Order of two Bloch levels at k = (1/2, 1/2, 0) in a base-centred orthorhombic lattice with space group Cmcm

A particle in the infinite continuum has H = −∇² + V, with

V = −C₁ + 0.6 C₂
C₁ = cos x cos y
C₂ = cos 3x sin y sin z

The coordinates are the phases bᵢ·r of the conventional cell's reciprocal basis, so ∇² = ∂x² + 1.5∂y² + 2∂z², with energies in units of ħ²b₁²/2m. Reciprocal vectors G = (h, j, l) have integer entries with h + j even, and |G|² = h² + 1.5j² + 2l².

At Bloch vector k = (1/2, 1/2, 0), sector A is even under (x, y, z) → (x, y, −z + π), and odd under (−x, −y, −z). Sector B is even under (−x, −y, −z) and (x, y, −z + π). Bound their lowest levels, E_A and E_B, and Δ = E_B − E_A.

Bounds are rounded outwards (lower ones down, upper ones up), and each term in a sum's upper bound is rounded up. Percentages, and bounds on Δ for this V, come from the printed numbers.

Term by term V ≥ −(1×1 + 0.6×1) = −1.6, and subdividing the cell proves V ≥ v = −1.17.

Sector A has symmetrized waves of kinetic energy 0.625, 2.625, 2.625, …, of which eight are needed.

function | kinetic energy t | mean square
f₁ = sin(x/2 + y/2) | 0.625 | 1/2
f₂ = sin(3x/2 − y/2) | 2.625 | 1/2
f₃ = sin(x/2 − 3y/2) | 3.625 | 1/2
f₄ = sin(3x/2 + 3y/2) | 5.625 | 1/2
f₅ = cos(5x/2 + y/2) sin z | 8.625 | 1/4
f₆ = cos(5x/2 − 3y/2) sin z | 11.625 | 1/4
f₇ = cos(7x/2 − y/2) sin z | 14.625 | 1/4
f₈ = cos(7x/2 + 3y/2) sin z | 17.625 | 1/4

C₁f₁ = −(1/4) f₁ + (1/4) f₂ − (1/4) f₃ + (1/4) f₄
C₂f₁ = (1/4) f₅ − (1/4) f₆ + (1/4) f₇ − (1/4) f₈
Vf₁ = 0.25 f₁ − 0.25 f₂ + 0.25 f₃ − 0.25 f₄ + 0.15 f₅ − 0.15 f₆ + 0.15 f₇ − 0.15 f₈

So f₁ has energy θ = 0.625 + 0.25 = 0.875, and squared couplings (after normalization) w₂ = 0.25² = 0.0625, w₃ = 0.25² = 0.0625, w₄ = 0.25² = 0.0625, w₅ = 0.15²/2 = 0.01125, w₆ = 0.15²/2 = 0.01125, w₇ = 0.15²/2 = 0.01125 and w₈ = 0.15²/2 = 0.01125. Orthogonal to f₁, H ≥ t + v ≥ 2.625 − 1.17 = 1.455. By the Schur complement, any E below 1.455 with Σ w/(t + v − E) ≤ θ − E is a lower bound. At E = 0.72 the sum is 0.0625/0.735 + 0.0625/1.735 + 0.0625/3.735 + 0.01125/6.735 + 0.01125/9.735 + 0.01125/12.735 + 0.01125/15.735 ≤ 0.086 + 0.037 + 0.017 + 0.002 + 0.002 + 0.001 + 0.001 = 0.146, and θ − E = 0.155, so E_A ≥ 0.72. Temple's inequality, with variance Σw = 0.2325 and the second level at least 1.455, gives 0.875 − 0.2325/0.58 ≥ 0.47. V averages 0 in f₂, so f₁ + u f₂ has energy (0.875 − 0.5 u + 2.625 u²)/(1 + u²), and u = 0.14 gives E_A ≤ 0.84.

Sector B starts at t = 0.625, 2.625, 2.625, …, of which eight are needed.

function | t | mean square
g₁ = cos(x/2 + y/2) | 0.625 | 1/2
g₂ = cos(3x/2 − y/2) | 2.625 | 1/2
g₃ = cos(x/2 − 3y/2) | 3.625 | 1/2
g₄ = cos(3x/2 + 3y/2) | 5.625 | 1/2
g₅ = sin(5x/2 + y/2) sin z | 8.625 | 1/4
g₆ = sin(5x/2 − 3y/2) sin z | 11.625 | 1/4
g₇ = sin(7x/2 − y/2) sin z | 14.625 | 1/4
g₈ = sin(7x/2 + 3y/2) sin z | 17.625 | 1/4

C₁g₁ = (1/4) g₁ + (1/4) g₂ + (1/4) g₃ + (1/4) g₄
C₂g₁ = (1/4) g₅ − (1/4) g₆ − (1/4) g₇ + (1/4) g₈
Vg₁ = −0.25 g₁ − 0.25 g₂ − 0.25 g₃ − 0.25 g₄ + 0.15 g₅ − 0.15 g₆ − 0.15 g₇ + 0.15 g₈

Here θ = 0.625 − 0.25 = 0.375, and w₂ = 0.25² = 0.0625, w₃ = 0.25² = 0.0625, w₄ = 0.25² = 0.0625, w₅ = 0.15²/2 = 0.01125, w₆ = 0.15²/2 = 0.01125, w₇ = 0.15²/2 = 0.01125 and w₈ = 0.15²/2 = 0.01125. E must stay below 2.625 − 1.17 = 1.455. At E = 0.27 the sum is 0.0625/1.185 + 0.0625/2.185 + 0.0625/4.185 + 0.01125/7.185 + 0.01125/10.185 + 0.01125/13.185 + 0.01125/16.185 ≤ 0.053 + 0.029 + 0.015 + 0.002 + 0.002 + 0.001 + 0.001 = 0.103, and θ − E = 0.105, so E_B ≥ 0.27. Temple's inequality, with variance Σw = 0.2325, gives 0.375 − 0.2325/1.08 ≥ 0.15. V averages 0 in g₂, so g₁ + u g₂ has energy (0.375 − 0.5 u + 2.625 u²)/(1 + u²), and u = 0.11 gives E_B ≤ 0.35.

So far −0.57 ≤ Δ ≤ −0.37, which already puts B lower. Now let P project on a sector's n functions of least kinetic energy, listed above or not. Ritz's upper bound ignores the rest. Schur's lower bound keeps the couplings to them, but lowers V to −1.17 among them. Aronszajn's lowers W = V + 1.17 ≥ 0 to WP(PWP)⁻¹PW, and also bounds the second level, which Temple's inequality needs.

sector | n | Ritz (upper) | Schur | Aronszajn | Temple | (upper − best lower)/splitting | time
A | 1 | 0.88 | 0.73 | 0.74 | 0.47 | 28% | 5 ms
A | 3 | 0.840 | 0.790 | 0.792 | 0.732 | 9.7% | 6 ms
A | 7 | 0.8109 | 0.8052 | 0.8053 | 0.7755 | 1.1% | 6 ms
A | 18 | 0.8076 | 0.8058 | 0.8058 | 0.7916 | 0.36% | 7 ms
A | 41 | 0.805984 | 0.805965 | 0.805965 | 0.805696 | 0.0038% | 11 ms
A | 91 | 0.80596701 | 0.80596682 | 0.80596682 | 0.80596197 | 3.8×10⁻⁵% | 27 ms
B | 1 | 0.375 | 0.274 | 0.283 | 0.159 | 19% | 5 ms
B | 3 | 0.348 | 0.292 | 0.297 | 0.258 | 10% | 5 ms
B | 7 | 0.3129 | 0.3084 | 0.3084 | 0.2928 | 0.91% | 5 ms
B | 18 | 0.3103 | 0.3087 | 0.3087 | 0.3008 | 0.32% | 7 ms
B | 41 | 0.308891 | 0.308874 | 0.308874 | 0.308724 | 0.0034% | 12 ms
B | 91 | 0.30887554 | 0.30887540 | 0.30887540 | 0.30887302 | 2.8×10⁻⁵% | 28 ms

Hence −0.49709161 ≤ Δ ≤ −0.49709128, and B is lower. Among all the levels at this k (uncertified), E_A is band 2 and E_B is band 1.

First-order perturbation theory gives Δ = −0.5. Second order gives 0.875 − 0.0625/2 − 0.0625/3 − 0.0625/5 − 0.01125/8 − 0.01125/11 − 0.01125/14 − 0.01125/17 ≈ 0.80652 for A, which is provably too high, by about 0.11% of |Δ|. For B it gives 0.375 − 0.0625/2 − 0.0625/3 − 0.0625/5 − 0.01125/8 − 0.01125/11 − 0.01125/14 − 0.01125/17 ≈ 0.30652, which is provably too low, by about 0.47% of |Δ|.

By Hellmann–Feynman, ⟨C⟩ is a level's slope in that term's amplitude. The means in the converged states are uncertified, and the last column is proved.

term | mean in f₁ | in state A | in g₁ | in state B | Δ without the term
C₁ | −1/4 | −0.12 | 1/4 | 0.37 | [−0.000001, 0.000001]
C₂ | 0 | −0.01 | 0 | −0.01 | [−0.498, −0.497]